Onsager's lower bound for Po⁵⁺

The polonium ion Po⁵⁺ has 79 electrons and a fixed nucleus, with H = Σᵢ(−½∇ᵢ² − 84/rᵢ) + W (continuum, nonrelativistic, atomic units), where W sums 1/rᵢⱼ over 3081 pairs. Bound its lowest energy E by replacing W with a one-electron potential.

Bounds are rounded outwards (lower ones down, upper ones up). Gaps and percentages come from the printed numbers.

The Hartree–Fock determinant [Xe] 4f¹⁴ 5d¹⁰ 6s ²S gives E ≤ −20671. Its repulsion, 7672, is a spherical Hartree energy of 8044 less X = 372 for exchange and self-interaction. Dropping W leaves hydrogenic shells with 2, 8, 18, 32 and 19 electrons, so E ≥ −84²(2/2 + 8/8 + 18/18 + 32/32 + 19/50) ≥ −30906.

Smear each electron into a unit cloud ∝ exp(−|x − xᵢ|²/s²). By Newton's theorem two clouds repel by at most 1/rᵢⱼ, and the 79 clouds minus any screening charge σ have positive Coulomb energy, a square that we drop. If σ is a sum of Gaussians with charges q and radii a,

W ≥ Σᵢu(rᵢ) − D,  u(r) = Σq erf(r/√(a² + s²))/r − 1/(√(2π)s),  D = ΣΣqq′/√(π(a² + a′²)).

The electrons are now independent, so E is at least the sum of the 79 lowest levels of −½∇² − 84/r + u, less D. One Gaussian, with q = 60.5, a = 0.22 and s = 0.061, makes u = 60.5 erf(r/√0.052121)/r − 1/(0.061√(2π)) and D = 60.5²/(0.22√(2π)) ≤ 6637.41. Sturm counts bound the levels from below, per electron: 1s² −3236.34, 2s² −600.43, 2p⁶ −597.40, 3s² −148.23, 3p⁶ −142.93, 3d¹⁰ −131.51, 4s² −48.39, 4p⁶ −44.76, 4d¹⁰ −37.11, 5s² −27.80, 5p⁶ −26.35, 4f¹⁴ −25.50, 5d¹⁰ −23.44, 6s −19.50, so E ≥ −15288.12 − 6637.41 ≥ −21926.

Mean radii run from 0.018 to 2.1, so let each electron take, at each r, the allowed s that makes u largest. Each row refits the parameters (the first four rows start from the later ones), and its gap is measured from −20671.

Gaussians in σ | total charge | allowed widths | E ≥ | gap | gap/X | seconds
1 | 60.5 | 0.061 | −21926 | 1255 | 3.37 | 0.7
5 | 78.72 | 0.048 | −21444 | 773 | 2.08 | 0.7
4 | 78.7 | 0.028, 0.1 | −21173 | 502 | 1.35 | 1
5 | 78.8 | 0.021, 0.051, 0.14 | −21105 | 434 | 1.17 | 1
1 | 59 | all | −21691 | 1020 | 2.74 | 0.5
2 | 72 | all | −21108 | 437 | 1.17 | 0.6
3 | 76.1 | all | −21047 | 376 | 1.01 | 2
4 | 78.5 | all | −21032 | 361 | 0.970 | 2
5 | 78.7 | all | −21031 | 360 | 0.968 | 3

Of the first row's gap, more Gaussians alone remove 38%, free widths alone 19%, and both 71%.

With the single width 0.048, (q, a) = (0.72, 0.049), (4.4, 0.058), (15.4, 0.11), (34.3, 0.31), (23.9, 0.88) gives D ≤ 7593.39 and, per electron, the lower bounds 1s² −3163.24, 2s² −552.55, 2p⁶ −542.97, 3s² −137.48, 3p⁶ −129.76, 3d¹⁰ −112.16, 4s² −37.76, 4p⁶ −34.02, 4d¹⁰ −26.33, 4f¹⁴ −15.47, 5s² −14.43, 5p⁶ −13.12, 5d¹⁰ −10.85, 6s −10.17, so E ≥ −13850.29 − 7593.39 ≥ −21444.

The last row's (q, a) = (1.5, 0.017), (5.4, 0.046), (15.5, 0.12), (33.2, 0.32), (23.1, 0.86) gives D ≤ 7981.23 (the unrounded sum of self-energies near 52.8, 253, 799, 1374, 248 and cross terms near 186, 216, 175, 45.5, 735, 626, 163, 1699, 465, 943). At a few radii, with one term for each Gaussian and the smeared electron's self-energy last, adding the terms as rounded:

r | best s | u(r) | screened charge 84 − ru
0.01 | 0.012 | 75 + 126 + 145 + 117 + 30 − 33 = 460 | 79.4
0.03 | 0.018 | 46 + 110 + 141 + 117 + 30 − 22 = 422 | 71.3
0.1 | 0.038 | 15.0 + 53.0 + 114.5 + 112.6 + 30.1 − 10.5 = 314.7 | 52.5
0.3 | 0.088 | 5.0 + 18.0 + 51.4 + 88.4 + 29.0 − 4.5 = 187.3 | 27.8
1 | 0.31 | 1.50 + 5.40 + 15.50 + 33.15 + 20.28 − 1.29 = 74.54 | 9.5
3 | 1.2 | 0.50 + 1.80 + 5.16 + 11.06 + 7.67 − 0.33 = 25.86 | 6.4

Its lowest levels, beside those of the bare nucleus:

subshell | electrons | −84²/2n² | level ≥ | running sum
1s | 2 | −3528 | −3082.98 | −6165.96
2s | 2 | −882 | −529.16 | −7224.28
2p | 6 | −882 | −511.91 | −10295.74
3s | 2 | −392 | −130.88 | −10557.50
3p | 6 | −392 | −122.27 | −11291.12
3d | 10 | −392 | −105.79 | −12349.02
4s | 2 | −221 | −32.45 | −12413.92
4p | 6 | −221 | −28.54 | −12585.16
4d | 10 | −221 | −21.17 | −12796.86
4f | 14 | −221 | −11.00 | −12950.86
5s | 2 | −141 | −7.92 | −12966.70
5p | 6 | −141 | −6.50 | −13005.70
5d | 10 | −141 | −4.08 | −13046.50
6s | 1 | −98.0 | −2.65 | −13049.15

So E ≥ −13049.15 − 7981.23 ≥ −21031, and the gap of 360 is 1.7% of the upper bound's size and 4.7% of the repulsion. Deleting each Gaussian in turn, without refitting, costs 56, 347, 1235, 1886 and 287.

Evaluating each step in the determinant splits the gap (uncertified):

source | first row | last row
smearing | 503 | 156
square: clouds about their mean | 289 | 199
square: that mean minus σ | 365 | 1
the rest: orbital relaxation, mesh and rounding | 98 | 4

The hole energy, u minus the potential of σ, stands in for exchange. Per electron:

orbital | ⟨r⟩ | s there | exchange | hole energy | ratio
1s | 0.018 | 0.014 | −29.5 | −44.6 | 1.5
2s | 0.076 | 0.031 | −12.2 | −21.2 | 1.7
2p | 0.064 | 0.028 | −12.2 | −23.6 | 1.9
3s | 0.19 | 0.060 | −6.22 | −11.3 | 1.8
3p | 0.18 | 0.058 | −6.08 | −11.9 | 2.0
3d | 0.16 | 0.053 | −5.93 | −12.5 | 2.1
4s | 0.41 | 0.11 | −3.32 | −6.00 | 1.8
4p | 0.41 | 0.11 | −3.17 | −6.05 | 1.9
4d | 0.42 | 0.12 | −2.89 | −5.96 | 2.1
4f | 0.42 | 0.12 | −2.42 | −5.67 | 2.3
5s | 0.91 | 0.28 | −1.33 | −2.60 | 2.0
5p | 0.96 | 0.30 | −1.19 | −2.45 | 2.1
5d | 1.1 | 0.35 | −0.868 | −2.06 | 2.4
6s | 2.1 | 0.79 | −0.328 | −0.914 | 2.8

Summed over the determinant's electrons, hole energies overshoot exchange by 30, 86, 111, 99, 22 and 0.59 in shells n = 1, 2, 3, 4, 5 and 6. The gap is 158 times the 6s orbital's binding energy, 2.28, far too coarse for ionization energies.